Three-spin clusters in a Heisenberg magnet on an open chain of six sites

Site i has spin sᵢ and spin vector Sᵢ (ħ = 1). Enclose the lowest eigenvalue E₀ of
  (a) H = 3S₁·S₂ + 2S₂·S₃ + 3S₃·S₄ + 2S₄·S₅ + 3S₅·S₆, with all spins 1/2
  (b) H = S₁·S₂ + 3S₂·S₃ + S₃·S₄ + 3S₄·S₅ + S₅·S₆, with all spins 1/2
  (c) H = S₁·S₂ + S₂·S₃ + S₃·S₄ + S₄·S₅ + S₅·S₆, with all spins 1/2

Bounds are rounded outwards (lower ones down, upper ones up). Percentages come from the rounded numbers as printed.

(a) Giving each term its own lowest eigenvalue, E₀ ≥ −39/4. On the doublets of three spins ½, the swaps 2Sᵢ·Sⱼ + ½ act as reflections in mirrors 60° apart. So a cluster with couplings u, v, w has the levels −(u + v + w)/4 ± R/2, with R² = u² + v² + w² − uv − uw − vw, and a quartet at (u + v + w)/4. Split H into these parts:
  3S₁·S₂ + (5/4)S₂·S₃ has R² = 9 + 25/16 − 15/4 = 109/16, minimum −17/16 − √109/8
  (3/4)S₂·S₃ + (3/2)S₃·S₄ has R² = 9/16 + 9/4 − 9/8 = 27/16, minimum −9/16 − 3√3/8
  (3/2)S₃·S₄ + (1/2)S₄·S₅ has R² = 9/4 + 1/4 − 3/4 = 7/4, minimum −1/2 − √7/4
  (3/2)S₄·S₅ + 3S₅·S₆ has R² = 9/4 + 9 − 9/2 = 27/4, minimum −9/8 − 3√3/4
The shared terms add up: 5/4 + 3/4 = 2 for S₂·S₃; 3/2 + 3/2 = 3 for S₃·S₄; 1/2 + 3/2 = 2 for S₄·S₅. So E₀ ≥ −7.1651.

For an upper bound, take 4a − b − c, where a = (1,2)(3,4)(5,6), b = (1,2)(3,6)(4,5), c = (1,4)(2,3)(5,6) are products of singlets (↑↓ − ↓↑)/√2. Between two of them, Sᵢ·Sⱼ is −3/4 or 3/4 times the overlap if their bonds link i to j in an odd or even number of steps, and otherwise 0. So
  ⟨a|H|a⟩ = (3/4)(−3 − 3 − 3) = −27/4
  ⟨a|b⟩ = −1/2, ⟨a|H|b⟩ = (−3/8)(−3 − 3 − 2 − 3) = 33/8
  ⟨a|c⟩ = −1/2, ⟨a|H|c⟩ = (−3/8)(−3 − 2 − 3 − 3) = 33/8
  ⟨b|H|b⟩ = (3/4)(−3 − 2) = −15/4
  ⟨b|c⟩ = 1/4, ⟨b|H|c⟩ = (3/16)(−3 − 2 − 3 − 2 − 3) = −39/16
  ⟨c|H|c⟩ = (3/4)(−2 − 3) = −15/4
and ⟨H⟩ = [16·(−27/4) − 8·(33/8) − 8·(33/8) − 15/4 + 2·(−39/16) − 15/4]/[16 − 8·(−1/2) − 8·(−1/2) + 1 + 2·(1/4) + 1] = −1491/212 ≤ −7.0330.

Hence −7.1651 ≤ E₀ ≤ −7.0330, a gap of 1.9% of the trial energy's depth below the spectrum's mean (at 0). Numerically (uncertified) E₀ ≈ −7.0471, so the lower bound has 89% of the slack.

(b) Term by term, E₀ ≥ −27/4. Split H into these parts:
  S₁·S₂ + 2S₂·S₃ has R² = 1 + 4 − 2 = 3, minimum −3/4 − √3/2
  S₂·S₃ + (1/2)S₃·S₄ has R² = 1 + 1/4 − 1/2 = 3/4, minimum −3/8 − √3/4
  (1/2)S₃·S₄ + S₄·S₅ has R² = 1/4 + 1 − 1/2 = 3/4, minimum −3/8 − √3/4
  2S₄·S₅ + S₅·S₆ has R² = 4 + 1 − 2 = 3, minimum −3/4 − √3/2
Here 2 + 1 = 3 for S₂·S₃; 1/2 + 1/2 = 1 for S₃·S₄; 1 + 2 = 3 for S₄·S₅. So E₀ ≥ −9/4 − 3√3/2 ≥ −4.8481.

For an upper bound, take 5a + 2b − c, where a = (1,6)(2,3)(4,5), b = (1,2)(3,4)(5,6), c = (1,3)(2,5)(4,6). So
  ⟨a|H|a⟩ = (3/4)(−3 − 3) = −9/2
  ⟨a|b⟩ = 1/4, ⟨a|H|b⟩ = (3/16)(−1 − 3 − 1 − 3 − 1) = −27/16
  ⟨a|c⟩ = 1/4, ⟨a|H|c⟩ = (3/16)(1 − 3 − 1 − 3 + 1) = −15/16
  ⟨b|H|b⟩ = (3/4)(−1 − 1 − 1) = −9/4
  ⟨b|c⟩ = 1/4, ⟨b|H|c⟩ = (3/16)(−1 + 3 − 1 + 3 − 1) = 9/16
  ⟨c|H|c⟩ = (3/4)(0) = 0
and ⟨H⟩ = [25·(−9/2) + 20·(−27/16) − 10·(−15/16) + 4·(−9/4) − 4·(9/16)]/[25 + 20·(1/4) − 10·(1/4) + 4 − 4·(1/4) + 1] = −395/84 ≤ −4.7023.

Hence −4.8481 ≤ E₀ ≤ −4.7023, a gap of 3.1% of the trial energy's depth below the spectrum's mean (at 0). Numerically E₀ ≈ −4.7211, so the lower bound has 87% of the slack.

(c) Term by term, E₀ ≥ −15/4. Split H into these parts:
  S₁·S₂ + (2/3)S₂·S₃ has R² = 1 + 4/9 − 2/3 = 7/9, minimum −5/12 − √7/6
  (1/3)S₂·S₃ + (1/2)S₃·S₄ has R² = 1/9 + 1/4 − 1/6 = 7/36, minimum −5/24 − √7/12
  (1/2)S₃·S₄ + (1/3)S₄·S₅ has R² = 1/4 + 1/9 − 1/6 = 7/36, minimum −5/24 − √7/12
  (2/3)S₄·S₅ + S₅·S₆ has R² = 4/9 + 1 − 2/3 = 7/9, minimum −5/12 − √7/6
Here 2/3 + 1/3 = 1 for S₂·S₃; 1/2 + 1/2 = 1 for S₃·S₄; 1/3 + 2/3 = 1 for S₄·S₅. So E₀ ≥ −5/4 − √7/2 ≥ −2.5729.

For an upper bound, take 4a + 2b − c, where a = (1,2)(3,4)(5,6), b = (1,6)(2,3)(4,5), c = (1,3)(2,5)(4,6). So
  ⟨a|H|a⟩ = (3/4)(−1 − 1 − 1) = −9/4
  ⟨a|b⟩ = 1/4, ⟨a|H|b⟩ = (3/16)(−1 − 1 − 1 − 1 − 1) = −15/16
  ⟨a|c⟩ = 1/4, ⟨a|H|c⟩ = (3/16)(−1 + 1 − 1 + 1 − 1) = −3/16
  ⟨b|H|b⟩ = (3/4)(−1 − 1) = −3/2
  ⟨b|c⟩ = 1/4, ⟨b|H|c⟩ = (3/16)(1 − 1 − 1 − 1 + 1) = −3/16
  ⟨c|H|c⟩ = (3/4)(0) = 0
and ⟨H⟩ = [16·(−9/4) + 16·(−15/16) − 8·(−3/16) + 4·(−3/2) − 4·(−3/16)]/[16 + 16·(1/4) − 8·(1/4) + 4 − 4·(1/4) + 1] = −219/88 ≤ −2.4886.

Hence −2.5729 ≤ E₀ ≤ −2.4886, a gap of 3.4% of the trial energy's depth below the spectrum's mean (at 0). Numerically E₀ ≈ −2.4936, so the lower bound has 94% of the slack.